Ising model on the fcc lattice, with J₁, J₂ and J₄

The infinite fcc lattice consists of the integer points (x, y, z) with x + y + z even, with metric R² = x² + y² + z². Each site has a spin σ = ±1, and H = Σ J σᵢσⱼ, counting each pair once, with couplings labelled by symmetry class.

class | R² | example | pairs per site
1 | 2 | (0,0,0) to (1,1,0) | 6
2 | 4 | (0,0,0) to (2,0,0) | 3
4 | 8 | (0,0,0) to (2,2,0) | 6

Bound the ground-state energy per site, E₀, for (J₁, J₂, J₄) = (−6, 5, 1), (1, −1, 1), (3, 2, −1), (−8, 5, 8) and (5, 5, 2).

With spatial averages C = ⟨σᵢσⱼ⟩, the energy per site is E = 6J₁C₁ + 3J₂C₂ + 6J₄C₄. An inequality that holds in every state of a small cluster can be averaged over all the cluster's symmetry images. That makes it a linear constraint on these moments in any configuration, periodic or not. Below, a, b, c, … are the values on a cluster's sites, in order, and brackets give the classes of their pairs. Each step adds a constraint that the last optimum violates, and minimizes E again. The steps were picked from a wider search, with the final certificate known.

For (−6, 5, 1), E = −36C₁ + 15C₂ + 6C₄. Term by term, E ≥ −57 at the moments (C₁, C₂, C₄) = (1, −1, −1).
On the right triangle a (0,0,0), b (2,0,0), c (1,1,0) [ac, bc in class 1; ab in 2], ⟨(a+b−c)²⟩ = 3 − 4C₁ + 2C₂ ≥ 1, as the sum is odd, so L₁ = 1 − 2C₁ + C₂ ≥ 0. It was −2 at the last optimum; now linear programming gives E ≥ −27 at (1, 1, −1).
On the straight row a (0,0,0), b (1,1,0), c (2,2,0) [ab, bc in 1; ac in 4], (a−b+c)² ≥ 1 gives L₂ = 1 − 2C₁ + C₄ ≥ 0. It was −2; now E ≥ −21 at (0, −1, −1).
On (2,0,0), (0,2,0), (0,0,2) [all pairs in class 4], (a+b+c)² ≥ 1 gives L₃ = 1 + 3C₄ ≥ 0. It was −2; now E ≥ −19 at (1/3, −1/3, −1/3).
On the centred square a (0,0,0), b (2,0,0), c (1,1,0), d (0,2,0), e (2,2,0) [ac, bc, cd, ce in 1; ab, ad, be, de in 2; ae, bd in 4], ⟨(a+b−c+d+e)²⟩ = 5 − 8C₁ + 8C₂ + 4C₄ ≥ 1, so L₄ = 1 − 2C₁ + 2C₂ + C₄ ≥ 0. It was −2/3; now E ≥ −18 at (1/2, 0, 0).
The certificate is E + 18 = 12L₁ + (9/2)L₂ + (3/2)L₄, in which no term is negative. From above, a search of periodic cells suggests σ = −1 only where x + y − z ≡ 0, 2 mod 8 (4-site cell). Per cell 6 of 24, 6 of 12 and 12 of 24 pairs are antiparallel, which matches the optimum, so E₀ = −18.
Relative to the ordering energy (a uniformly random configuration’s energy minus this one’s), 18, the gap went 217%, 50%, 17%, 5.6%, 0, and dropping one constraint reopens it to 67% (L₁), 28% (L₂) or 5.6% (L₄). For general couplings the multipliers are −3J₁ − 6J₄ on L₁, (6J₄ − 3J₁ − 3J₂)/2 on L₂ and (3J₁ + 3J₂ + 6J₄)/2 on L₄. Varying J₂ alone, the proof holds for 4 ≤ J₂ ≤ 8. Below 4 the structure is beaten by σ = +1 everywhere, with moments (1, 1, 1). Above 8 it is beaten by σ = −1 only where x + y − z ≡ 0 mod 4 (2-site cell, L1₁ order), with moments (0, −1, 1).

For (1, −1, 1), E = 6C₁ − 3C₂ + 6C₄. With L₁ to L₄, E ≥ −11 at (−1, 1, −1/3).
On (0,0,0), (1,1,0), (1,0,1) [all pairs in class 1], (a+b+c)² ≥ 1 gives L₅ = 1 + 3C₁ ≥ 0. It was −2; now E ≥ −7 at (−1/3, 1, −1/3).
On (0,0,0), (2,0,0), (0,2,0) [ab, ac in 2; bc in 4], (b+c−a)² ≥ 1 gives L₆ = 1 − 2C₂ + C₄ ≥ 0. It was −4/3; now E ≥ −5 at (−1/3, 1/3, −1/3).
The certificate is E + 5 = (3/2)L₃ + 2L₅ + (3/2)L₆. Take σ = −1 only where 2x + z ≡ 0, 1 mod 4 (4-site cell, chalcopyrite-like order). Per cell 16 of 24, 4 of 12 and 16 of 24 pairs are antiparallel, which matches the optimum, so E₀ = −5.
Relative to the ordering energy, 5, the gap went 120%, 40%, 0, and dropping one constraint reopens it to 60% (L₃), 80% (L₅) or 40% (L₆). The simpler choice of σ = −1 only where y ≡ 0 mod 2 (2-site cell, L1₀ order) has moments (−1/3, 1, 1), so the certificate's nonzero term is L₃ = 4, and it lies (3/2)·4 = 6 above the lower bound.

For (3, 2, −1), E = 18C₁ + 6C₂ − 6C₄. With L₁ to L₆, E ≥ −18 at (−1/3, −1, 1).
On the sites of L₁, (a+b+c)² ≥ 1 gives L₇ = 1 + 2C₁ + C₂ ≥ 0. It was −2/3; now E ≥ −14 at (−1/3, −1/3, 1).
On a (1,−1,0), b (0,0,0), c (2,0,0), d (1,1,0), e (1,0,1) [ab, ac, ae, bd, be, cd, ce, de in 1; ad, bc in 2], ⟨(a+b+c+d+e)²⟩ = 5 + 16C₁ + 4C₂ ≥ 1, so L₈ = 1 + 4C₁ + C₂ ≥ 0. It was −2/3; now E ≥ −12 at (0, −1, 1).
The certificate is E + 12 = (9/2)L₈ + (3/2)(1 + C₂) + 6(1 − C₄). Take σ = −1 only where x + y − z ≡ 0 mod 4 (2-site cell, L1₁ order). Per cell 6 of 12, 6 of 6 and 0 of 12 pairs are antiparallel, which matches the optimum, so E₀ = −12.
Relative to the ordering energy, 12, the gap went 50%, 17%, 0, and dropping one constraint reopens it to 17% (L₈). For general couplings the multipliers are 3J₁/2 on L₈, (6J₂ − 3J₁)/2 on (1 + C₂) and −6J₄ on (1 − C₄). Varying J₄ alone, the proof holds for J₄ ≤ 0.

For (−8, 5, 8), E = −48C₁ + 15C₂ + 48C₄. With L₁ to L₈, E ≥ −32 at (1/3, 0, −1/3).
On a (0,0,0), b (2,0,0), c (1,1,0), d (0,2,0), e (2,2,0), f (1,0,1), g (0,1,1), k (2,1,1), l (1,2,1), m (0,0,2), o (2,0,2), p (1,1,2), r (0,2,2), s (2,2,2), add these lines, whose means follow the arrows:
  −(cf + cg + ck + cl + fg + fk + fp + gl + gp + kl + kp + lp) − 2(ac + af + ag + bc + bf + bk + cd + ce + dg + dl + ek + el + fm + fo + gm + gr + ko + ks + lr + ls + mp + op + pr + ps) → −60C₁
  ab + ad + am + be + bo + de + dr + es + mo + mr + os + rs → 12C₂
  5(ae + ao + ar + bd + bm + bs + dm + ds + eo + er + ms + or) → 60C₄
Over 2¹⁴ states the least sum is −36, so L₉ = 3 − 5C₁ + C₂ + 5C₄ ≥ 0. It was −1/3; now E ≥ −117/4 at (1/4, −1/12, −1/3).
On a (1,0,−1), b (0,1,−1), c (2,1,−1), d (1,2,−1), e (0,0,0), f (2,0,0), g (1,1,0), k (0,2,0), l (2,2,0), m (1,0,1), o (0,1,1), p (2,1,1), r (1,2,1), s (0,0,2), t (2,0,2), u (0,2,2), v (2,2,2), add:
  2(ab + ac + ae + af + bd + be + bk + cd + cf + cl + dk + dl + mo + mp + or + pr) − (em + eo + fm + fp + ko + kr + lp + lr) − 3(ms + mt + os + ou + pt + pv + ru + rv) − 6(ag + bg + cg + dg + eg + fg + gk + gl + gm + go + gp + gr) → −72C₁
  2(ad + am + bc + bo + cp + dr + ef + ek + fl + kl + mr + op) → 24C₂
  14(el + fk) + 12(et + eu + fs + fv + ks + kv + lt + lu + sv + tu) + 2(ar + bp + co + dm) → 156C₄
  2(ak + al + ao + ap + bf + bl + bm + br + ce + ck + cm + cr + de + df + do + dp) − (ep + er + fo + fr + km + kp + lm + lo) − 3(mu + mv + ot + ov + ps + pu + rs + rt) → 0, in a further class 3, with R² = 6
Over 2¹⁷ states the least sum is −68, so L₁₀ = 17 − 18C₁ + 6C₂ + 39C₄ ≥ 0. It was −1; now E ≥ −291/10 at (3/10, −1/18, −13/45).
The certificate is E + 291/10 = (63/20)L₄ + (39/5)L₉ + (3/20)L₁₀. Take σ = −1 only where z ≡ 0, 1 mod 4 (4-site cell). Per cell 8 of 24, 4 of 12 and 16 of 24 pairs are antiparallel, and the moments are (1/3, 1/3, −1/3), so −291/10 ≤ E₀ ≤ −27. The gap, (63/20)·(2/3) = 21/10, comes from L₄ = 2/3. The search did not close it.
Relative to the ordering energy, 27, the gap went 19%, 8.3%, 7.8%, and dropping one constraint widens it to 16% (L₄), 13% (L₉) or 8.3% (L₁₀). The simpler choice of σ = +1 everywhere has moments (1, 1, 1), so the certificate's nonzero terms are L₄ = 2, L₉ = 4 and L₁₀ = 44, and it lies (63/20)·2 + (39/5)·4 + (3/20)·44 = 441/10 above the lower bound.

For (5, 5, 2), E = 30C₁ + 15C₂ + 12C₄. With L₁ to L₁₀, E ≥ −15 at (−2/15, −7/15, −1/3).
On the sites of L₆, (a+b+c)² ≥ 1 gives L₁₁ = 1 + 2C₂ + C₄ ≥ 0. It was −4/15; now E ≥ −14 at (−1/6, −1/3, −1/3).
On the sites of L₄, ⟨(a+b+c+d+e)²⟩ = 5 + 8C₁ + 8C₂ + 4C₄ ≥ 1, so L₁₂ = 1 + 2C₁ + 2C₂ + C₄ ≥ 0. It was −1/3; now E ≥ −37/3 at (−2/9, −1/9, −1/3).
On a (0,0,−2), b (0,−1,−1), c (−1,0,−1), d (1,0,−1), e (0,1,−1), f (0,−2,0), g (−1,−1,0), k (1,−1,0), l (−2,0,0), m (0,0,0), o (2,0,0), p (−1,1,0), r (1,1,0), s (0,2,0), t (0,−1,1), u (−1,0,1), v (1,0,1), w (0,1,1), β (0,0,2), add:
  4(bm + cm + dm + em + gm + km + mp + mr + mt + mu + mv + mw) + 2(ab + ac + ad + ae + bf + cl + do + es + fg + fk + ft + gl + ko + lp + lu + or + ov + ps + rs + sw + tβ + uβ + vβ + wβ) + bc + bd + bg + bk + ce + cg + cp + de + dk + dr + ep + er + gt + gu + kt + kv + pu + pw + rv + rw + tu + tv + uw + vw → 120C₁
  4(am + fm + lm + mo + ms + mβ) + 3(be + bt + cd + cu + dv + ew + gk + gp + kr + pr + tw + uv) → 60C₂
  2(af + al + ao + as + bw + cv + du + et + fl + fo + fβ + gr + kp + ls + lβ + os + oβ + sβ) → 36C₄
Over 2¹⁹ states the least sum is −40, so L₁₃ = 10 + 30C₁ + 15C₂ + 9C₄ ≥ 0. It was −4/3; now E ≥ −11 at (−4/15, 1/15, −1/3).
The certificate is E + 11 = L₃ + L₁₃. Take σ = −1 only at (0,0,0), (2,0,0), (1,3,0), (3,3,0), (3,0,1), (0,1,1), (2,1,1), (3,2,1), (1,1,2), (0,2,2), (2,2,2), (1,3,2), with periods (1,0,3), (4,0,0), (0,4,0) (24-site cell). Per cell 84 of 144, 40 of 72 and 96 of 144 pairs are antiparallel, and the moments are (−1/6, −1/9, −1/3), so −11 ≤ E₀ ≤ −32/3. The gap, 1/3, comes from L₁₃ = 1/3. The search did not close it.
Relative to the ordering energy, 32/3, the gap went 41%, 31%, 16%, 3.1%, and dropping one constraint widens it to 10% (L₃) or 16% (L₁₃). The simpler choice of σ = −1 only at (−2,0,0), (0,0,0), (2,0,0), (0,4,0), (1,0,1), (1,2,1), (0,3,1), (0,5,1), with periods (2,−1,1), (−1,1,2), (2,5,−1) (16-site cell) has moments (−5/24, −1/12, −1/4), so the certificate's nonzero terms are L₃ = 1/4 and L₁₃ = 1/4, and it lies 1/4 + 1/4 = 1/2 above the lower bound.

The searches whose results were kept took 3 s.